Temple and Lehmann bounds for a Coulomb potential with core polarization in the s wave

In the continuum in three dimensions, H = −½∇² + V(r) in atomic units, with V(r) = −1/r − 10/(r² + 4)². Bound the lowest level E with ℓ = 0, using N-term polynomials in r times r e^(−1.25r) or in r² times r e^(−0.5r²) as reduced radial functions. Errors are relative to the binding energy.

Bounds are rounded outwards (lower ones down, upper ones up), and Temple's parameter ρ is rounded down. Errors and the gap come from the printed numbers.

Temple's bound, E ≥ ⟨H⟩ − σ²/(ρ − ⟨H⟩) with σ² = ⟨H²⟩ − ⟨H⟩², follows from (H − E)(H − ρ) ≥ 0. It needs a ρ above ⟨H⟩ and no higher than the rest of this sector's spectrum. Interval arithmetic shows V ≥ −0.0009 − 1.405/r. That Coulomb potential, a constant plus ½[−b/r] with b = 2.81, adds ½[−b²/(2n + 2)²] to that constant for n nodes. It therefore has its second level at −0.0009 + ½[−(2.81/4)²] ≈ −0.2477, so take ρ = −0.25. For reference, node counting gives −0.83723188 < E < −0.83723187. The tables give the N-term Ritz upper bound, that state's variance and Temple bound, and Lehmann's lower bound. Brackets give errors from the middle of the node count's interval.

For u = r e^(−1.25r), Hu/u = 0.25/r − 0.78125 − 10/(4 + r²)². ⟨1/r⟩ = 5/4 = 1.25 and ⟨1/(4 + r²)²⟩ ≈ 0.0364486, so ⟨H⟩ ≈ −0.833236. The square is 0.0625/r² − 0.390625/r + 0.6103515625 − 5/(r(4 + r²)²) + 15.625/(4 + r²)² + 100/(4 + r²)⁴, so ⟨H²⟩ ≈ 0.19531 − 0.48828 + 0.61035 − 0.28948 + 0.56951 + 0.15762 ≈ 0.75503 and σ² ≈ 0.06075. Temple subtracts 0.06075/0.5832 ≈ 0.1042.
With u normalized and ru added, the matrices of 1, H and H² are S ≈ [[1, 1.2], [1.2, 1.92]], H ≈ [[−0.833236, −1.01978], [−1.01978, −1.09475]] and G ≈ [[0.755032, 0.609424], [0.609424, 2.0123]]. From the unrounded entries, Ritz's equation is λ² + 0.514779λ − 0.266174 ≈ 0. Lehmann's bound, the best Temple bound in the span, is the root below ρ of det(G − ρH − λ(H − ρS)), here λ² − 5.26415λ − 5.17050 ≈ 0.
N | Ritz | its σ² | its Temple bound | Lehmann
1 | −0.8332 (0.48%) | 0.0607 | −0.938 (12%) | −0.938 (12%)
2 | −0.8339 (0.40%) | 0.0399 | −0.903 (7.9%) | −0.8462 (1.1%)
3 | −0.83667 (0.067%) | 0.00512 | −0.8454 (0.98%) | −0.8384 (0.14%)
4 | −0.837191 (0.0049%) | 0.000195 | −0.83753 (0.036%) | −0.83752 (0.034%)
6 | −0.8372234 (0.0010%) | 0.000533 | −0.83814 (0.11%) | −0.83737 (0.016%)
8 | −0.8372306 (0.00015%) | 0.0000443 | −0.837307 (0.0090%) | −0.8372386 (0.00080%)
At N = 8 (2.4 s), the Ritz state's innermost 1% of probability carries 80% of σ², and its outermost 1% carries 2%. The node count's ρ = −0.166 would take Lehmann's bound to −0.8372355 (0.00043%).

For u = r e^(−0.5r²), Hu/u = −1/r + 1.5 − 0.5r² − 10/(4 + r²)². ⟨1/r⟩ = 2/√π ≈ 1.128379, ⟨r²⟩ = 3/2 = 1.5 and ⟨1/(4 + r²)²⟩ ≈ 0.03704672, so ⟨H⟩ ≈ −0.748846. The square is 1/r² − 3/r + 2.25 + r − 1.5r² + 0.25r⁴ + 20/(r(4 + r²)²) − 30/(4 + r²)² + 10r²/(4 + r²)² + 100/(4 + r²)⁴, so ⟨H²⟩ ≈ 2.0000 − 3.3851 + 2.2500 + 1.1284 − 2.2500 + 0.9375 + 0.9852 − 1.1114 + 0.4110 + 0.1534 ≈ 1.1190 and σ² ≈ 0.5582. Temple subtracts 0.5582/0.4988 ≈ 1.119.
Adding r²u gives S ≈ [[1, 1.5], [1.5, 3.75]], H ≈ [[−0.748846, −1.16443], [−1.16443, −0.97839]] and G ≈ [[1.119, 1.21916], [1.21916, 3.15987]]. From the unrounded entries, Ritz's equation is λ² + 0.195520λ − 0.415486 ≈ 0. Lehmann's is λ² − 0.0449790λ − 3.07755 ≈ 0.
N | Ritz | its σ² | its Temple bound | Lehmann
1 | −0.748 (11%) | 0.558 | −1.87 (123%) | −1.87 (123%)
2 | −0.7497 (10%) | 0.5378 | −1.826 (118%) | −1.732 (107%)
3 | −0.807 (3.6%) | 0.4578 | −1.629 (95%) | −1.403 (68%)
4 | −0.808 (3.5%) | 0.464 | −1.640 (96%) | −1.382 (65%)
6 | −0.821 (1.9%) | 0.4326 | −1.579 (89%) | −1.272 (52%)
8 | −0.826 (1.3%) | 0.409 | −1.537 (84%) | −1.215 (45%)
At N = 8 (2.2 s), the Ritz state's innermost 1% of probability carries 83% of σ², and its outermost 1% carries 1%.

With ρ = −0.25, the tables give at best −0.8372386 ≤ E ≤ −0.8372306, a gap of 0.00096%.